Checking a proposed bound for ten Pauli strings on five qubits

Each site has a spin ½ with Pauli matrices X, Y, Z, and a string is a product of these. A bound on the lowest eigenvalue E₀ is claimed by adding the numbered lines. Is the proof sound, and is the claim true?
  (a) H = −3X₁Z₃ + X₁Z₅ − 2X₂X₃ + Z₂Y₅ − Z₃X₄ + 3X₃Y₅ + 4Y₄Z₅ − X₄Y₅ + Z₂X₃X₅ + Z₂Z₄X₅
    (1) −2X₂X₃ − 3X₁Z₃ ≥ −√13, as these anticommute
    (2) Z₂X₃X₅ + 4Y₄Z₅ + 3X₃Y₅ ≥ −√26, as these anticommute
    (3) Z₂Z₄X₅ + X₁Z₅ + Z₂Y₅ ≥ −√3, as these anticommute
    (4) −X₄Y₅ ≥ −1
    Claim: E₀ ≥ −1 − √3 − √13 − √26
  (b) H = −3X₁Z₃ + 2X₁Z₅ + 2X₂X₃ + 2Z₂Y₅ + 2Z₃X₄ − X₃Y₅ − Y₄Z₅ + 2X₄Y₅ + Z₂X₃X₅ + 3Z₂Z₄X₅
    (1) 2X₂X₃ − 3X₁Z₃ + Z₂X₃X₅ ≥ −√14, as these anticommute
    (2) 2Z₃X₄ − Y₄Z₅ − X₃Y₅ ≥ −√6, as these anticommute
    (3) 3Z₂Z₄X₅ + 2X₁Z₅ + 2Z₂Y₅ ≥ −√17, as these anticommute
    (4) 2X₄Y₅ ≥ −2
    Claim: E₀ ≥ −2 − √6 − √14 − √17
  (c) H = 2X₁Z₃ − 3X₁Z₅ − 2X₂X₃ + Z₂Y₅ + 2Z₃X₄ + 3X₃Y₅ + 2Y₄Z₅ − X₄Y₅ − 2Z₂X₃X₅ − 3Z₂Z₄X₅
    (1) −2X₂X₃ + 2X₁Z₃ ≥ −2√2, as these anticommute
    (2) 2Z₃X₄ − 2Z₂X₃X₅ + 2Y₄Z₅ + 3X₃Y₅ ≥ −√21, as these anticommute
    (3) −3Z₂Z₄X₅ − 3X₁Z₅ + Z₂Y₅ ≥ −√19, as these anticommute
    (4) −X₄Y₅ ≥ −1
    Claim: E₀ ≥ −1 − 2√2 − √19 − √21

Proved bounds are rounded outwards (lower ones down, upper ones up). Percentages come from the rounded numbers as printed.

(a) Line by line:
(1) (−2X₂X₃ − 3X₁Z₃)² = 13, so the minimum is −√13.
(2) (Z₂X₃X₅ + 4Y₄Z₅ + 3X₃Y₅)² = 26, so the minimum is −√26.
(3) (Z₂Z₄X₅ + X₁Z₅ + Z₂Y₅)² = 3, so the minimum is −√3.
(4) (−X₄Y₅)² = 1, so the minimum is −1.
The left sides add up to H − (−Z₃X₄), not to H. With the missing term bounded by its size, the argument proves only E₀ ≥ −√13 − √26 − √3 − 1 − 1 = −2 − √3 − √13 − √26 ≥ −12.4367, against the claimed −1 − √3 − √13 − √26 ≈ −11.4366.

For an upper bound, take these blocks side by side (unnormalized, with Z = 1 on ↑):
  |↑⟩ + |↓⟩ on site 1, with ⟨X₁⟩ = 1
  |↑↑⟩ − |↑↓⟩ − 4|↓↑⟩ + |↓↓⟩ on sites 2 and 3, with ⟨Z₂⟩ = −15/19, ⟨X₃⟩ = −10/19, ⟨Z₃⟩ = 15/19, ⟨X₂X₃⟩ = 10/19, ⟨Z₂X₃⟩ = 6/19
  (1 + 4i)|↑↑⟩ + (−3 + 6i)|↑↓⟩ + (4 + 3i)|↓↑⟩ − 7|↓↓⟩ on sites 4 and 5, with ⟨X₄⟩ = 37/68, ⟨X₅⟩ = −7/68, ⟨Y₅⟩ = 39/68, ⟨Z₅⟩ = −13/34, ⟨X₄Y₅⟩ = 61/68, ⟨Y₄Z₅⟩ = −55/68, ⟨Z₄X₅⟩ = 49/68
A term's mean is the product of its parts' means in the blocks. This gives ⟨H⟩ = −3·(15/19) − 13/34 − 2·(10/19) + (−15/19)·(39/68) − (15/19)·(37/68) + 3·(−10/19)·(39/68) + 4·(−55/68) − 61/68 + (6/19)·(−7/68) + (−15/19)·(49/68) = −3335/323 ≤ −10.3250. That does not contradict the claim.

On any set of mutually anticommuting strings P, Σ⟨P⟩² ≤ 1, because the operator Σ⟨P⟩P has the mean Σ⟨P⟩² and squares to that same number. These inequalities can be added with weights. The weighted sets
  5 × {X₁Z₃, X₂X₃, Z₂X₃X₅}
  2 × {X₂X₃, Z₂Y₅, Z₂Z₄X₅}
  1 × {X₁Z₅, Z₂Y₅, Z₂Z₄X₅}
  1 × {X₁Z₃, X₃Y₅, Z₂X₃X₅}
  9 × {Z₃X₄, X₃Y₅, Y₄Z₅, Z₂X₃X₅}
  2 × {X₁Z₅, X₄Y₅, Z₂X₃X₅}
add up to 6⟨X₁Z₃⟩² + 3⟨X₁Z₅⟩² + 7⟨X₂X₃⟩² + 3⟨Z₂Y₅⟩² + 9⟨Z₃X₄⟩² + 10⟨X₃Y₅⟩² + 9⟨Y₄Z₅⟩² + 2⟨X₄Y₅⟩² + 17⟨Z₂X₃X₅⟩² + 3⟨Z₂Z₄X₅⟩² ≤ 20. By Cauchy–Schwarz, with each squared coupling divided by its coefficient in that sum,
  ⟨H⟩² ≤ 20·(9/6 + 1/3 + 4/7 + 1/3 + 1/9 + 9/10 + 16/9 + 1/2 + 1/17 + 1/3) = 137498/1071,
so E₀ ≥ −11.3307. The claim is true, though its proof was not sound.

Hence −11.3307 ≤ E₀ ≤ −10.3250, a gap of 9.7% of the trial energy's depth below the spectrum's mean (at 0). Numerically (uncertified) E₀ ≈ −10.7074, so the lower bound has 62% of the slack.

(b) Line by line:
(1) (2X₂X₃ − 3X₁Z₃ + Z₂X₃X₅)² = 14, so the minimum is −√14.
(2) (2Z₃X₄ − Y₄Z₅ − X₃Y₅)² = 6, so the minimum is −√6.
(3) (3Z₂Z₄X₅ + 2X₁Z₅ + 2Z₂Y₅)² = 17, so the minimum is −√17.
(4) (2X₄Y₅)² = 4, so the minimum is −2.
The left sides add up to H. So the proof is sound, and E₀ ≥ −2 − √6 − √14 − √17 ≥ −12.3143.

For an upper bound, take these blocks side by side:
  |↑⟩ + |↓⟩ on site 1, with ⟨X₁⟩ = 1
  |↑↓⟩ − 7|↓↑⟩ − |↓↓⟩ on sites 2 and 3, with ⟨Z₂⟩ = −49/51, ⟨X₃⟩ = 14/51, ⟨Z₃⟩ = 47/51, ⟨X₂X₃⟩ = ⟨Z₂X₃⟩ = −14/51
  (3 − 3i)|↑↑⟩ + 6|↑↓⟩ + 4i|↓↑⟩ + (−4 − 4i)|↓↓⟩ on sites 4 and 5, with ⟨X₄⟩ = −12/17, ⟨X₅⟩ = 2/51, ⟨Y₅⟩ = ⟨Z₄X₅⟩ = 2/3, ⟨Z₅⟩ = −1/3, ⟨X₄Y₅⟩ = −16/17, ⟨Y₄Z₅⟩ = 12/17
This gives ⟨H⟩ = −3·(47/51) + 2·(−1/3) + 2·(−14/51) + 2·(−49/51)·(2/3) + 2·(47/51)·(−12/17) − (14/51)·(2/3) − 12/17 + 2·(−16/17) + (−14/51)·(2/51) + 3·(−49/51)·(2/3) ≤ −11.2660.

Hence −12.3143 ≤ E₀ ≤ −11.2660, a gap of 9.3% of the trial energy's depth below the spectrum's mean (at 0). Numerically E₀ ≈ −11.4202, so the lower bound has 85% of the slack.

(c) Line by line:
(1) (−2X₂X₃ + 2X₁Z₃)² = 8, so the minimum is −2√2.
(2) (2Z₃X₄ − 2Z₂X₃X₅ + 2Y₄Z₅ + 3X₃Y₅)² = 21, so the minimum is −√21.
(3) (−3Z₂Z₄X₅ − 3X₁Z₅ + Z₂Y₅)² = 19, so the minimum is −√19.
(4) (−X₄Y₅)² = 1, so the minimum is −1.
The left sides add up to H. So the proof is sound, and E₀ ≥ −1 − 2√2 − √19 − √21 ≥ −12.7700.

For an upper bound, take these blocks side by side:
  |↑⟩ − |↓⟩ on site 1, with ⟨X₁⟩ = −1
  6|↑⟩ + |↓⟩ on site 2, with ⟨X₂⟩ = 12/37, ⟨Z₂⟩ = 35/37
  (3 + 2i)|↑↑↑⟩ + 7|↑↑↓⟩ − 3i|↑↓↑⟩ + (−4 + 5i)|↑↓↓⟩ + (1 + i)|↓↑↑⟩ + 2|↓↑↓⟩ + (−1 − i)|↓↓↑⟩ − |↓↓↓⟩ on sites 3, 4 and 5, with ⟨X₃⟩ = 52/121, ⟨Z₃⟩ = 103/121, ⟨Y₅⟩ = −58/121, ⟨Z₅⟩ = −69/121, ⟨X₃X₅⟩ = 24/121, ⟨X₃Y₅⟩ = −46/121, ⟨Z₃X₄⟩ = −60/121, ⟨X₄Y₅⟩ = 94/121, ⟨Y₄Z₅⟩ = −8/11, ⟨Z₄X₅⟩ = 74/121
This gives ⟨H⟩ = 2·(−1)·(103/121) − 3·(−1)·(−69/121) − 2·(12/37)·(52/121) + (35/37)·(−58/121) + 2·(−60/121) + 3·(−46/121) + 2·(−8/11) − 94/121 − 2·(35/37)·(24/121) − 3·(35/37)·(74/121) = −1285/121 ≤ −10.6198.

Hence −12.7700 ≤ E₀ ≤ −10.6198, a gap of 20% of the trial energy's depth below the spectrum's mean (at 0). Numerically E₀ ≈ −11.1226, so the lower bound has 77% of the slack.